Three proposed lower bounds for three attracting masses, 3, 7 and 7

In the 3D continuum (ħ = 1), three particles with masses 3, 7 and 7 have
H = p₁²/6 + p₂²/14 + p₃²/14 − 3/r₁₂ − 3/r₁₃ − 5/r₂₃.
E is the bottom of the spectrum at zero total momentum, with no exchange symmetry imposed.
Test these claims.
(a) Give the pairs 10/17, 10/17 and 14/17 of their own relative kinetic energy, which divides their ground states by those numbers: E ≥ −9.45/(10/17) − 9.45/(10/17) − (175/4)/(14/17).
(b) With reduced masses 2.1, 2.1 and 7/2, no pair can lie below its own ground state, so E ≥ −9.45 − 9.45 − 175/4.
(c) The local energy of exp(−6.3r₁₂ − 6.3r₁₃ − 35r₂₃/2) is −62.65 − 13.23·cos θ₁ − (63/4)·cos θ₂ − (63/4)·cos θ₃, with θᵢ the angle at i. A triangle's cosines sum to at most 3/2, at 60°, so E ≥ −62.65 − (13.23 + 63/4 + 63/4)/2.

Final and intermediate bounds are rounded outwards (lower ones down, upper ones up) unless marked otherwise, with their coefficients rounded in the safe direction. Gaps come from the printed bounds.

1. A trial state. Any state's mean energy bounds E from above. Put r₁₂ = x + y, r₁₃ = x + z, r₂₃ = y + z, with volume r₁₂r₁₃r₂₃ dx dy dz. For the weight exp(−αx − βy − γz), let Π = αβγ. In units of 1/Π³, the overlap (the integral of 1) is 2(α + β + γ)(αβ + αγ + βγ) − 4Π, and the integral of 1/r₁₂ is 2α²β² + (α + β + γ)Π. By parts, ψ = e^(−F) has ⟨p²⟩ = ⟨∇²F⟩/2. Take ψ = exp(−r₁₂ − r₁₃ − 5r₂₃/2).
ψ² has (α, β, γ) = (4, 7, 7), Π = 196 and overlap 2·18·105 − 4·196 = 2996. 1/r₁₂ gives 2·28² + 3528 = 5096, 1/r₁₃ gives 2·28² + 3528 = 5096 and 1/r₂₃ gives 2·49² + 3528 = 8330.
Then p₁² gives 5096 + 5096 = 10192, p₂² gives 5096 + (5/2)·8330 = 25921 and p₃² gives 5096 + (5/2)·8330 = 25921. The kinetic energy is (1/6)·10192 + (1/14)·25921 + (1/14)·25921 = 16205/3 and the net attraction is 3·5096 + 3·5096 + 5·8330 = 72226.
Multiplying the exponents by λ gives ⟨H⟩ ≤ 1.803λ² − 24.10λ. At λ ≈ 6.683, E ≤ −24.10²/(4·1.803) ≤ −80.5.

2. A bound that holds. Each of these momenta is conjugate to its pair's separation, and is squared using p₁ + p₂ + p₃ = 0:
k₁₂ = 0.8p₁ − p₂/5, k₁₂² = 0.8p₁² + p₂²/5 − 0.16p₃²
k₁₃ = 0.8p₁ − p₃/5, k₁₃² = 0.8p₁² − 0.16p₂² + p₃²/5
k₂₃ = p₂/2 − p₃/2, k₂₃² = −p₁²/4 + p₂²/2 + p₃²/2
The kinetic energy is at least 0.123k₁₂² + 0.123k₁₃² + 0.133k₂₃², term by term:
p₁²: 0.8·0.123 + 0.8·0.123 − (1/4)·0.133 ≤ 1/6
p₂²: 0.2·0.123 − 0.16·0.123 + (1/2)·0.133 ≤ 1/14
p₃²: −0.16·0.123 + 0.2·0.123 + (1/2)·0.133 ≤ 1/14
As ak² − g/r ≥ −g²/(4a), E ≥ −(2·9/0.123 + 25/0.133)/4 ≥ −83.6.

3. The claims.
(a) comes to −85.3 (rounded down), and is sound. At zero total momentum the pairs' kinetic energies add up to the total with the weights (mᵢ + mⱼ)/17, which are 10/17, 10/17 and 14/17.
(b) comes to −62.7 (rounded down), and is false: the trial state lies at least 17.8 below it. At zero total momentum the pairs' kinetic energies add up to the total only with the weights (mᵢ + mⱼ)/17, which are 10/17, 10/17 and 14/17.
(c) comes to −85.0 (rounded up). That's true, as E ≥ −83.6, but the argument fails. With unequal weights the equilateral triangle isn't the worst: the cosine terms reach ((63/4)·(63/4)/13.23 + (63/4)·13.23/(63/4) + (63/4)·13.23/(63/4))/2 ≈ 22.61, not 22.37.

Result: −83.6 ≤ E ≤ −80.5. Relative to the trial state's total binding, 80.5, the gaps are 3.9% (shared kinetic energy) and 6.0% (claim (a)).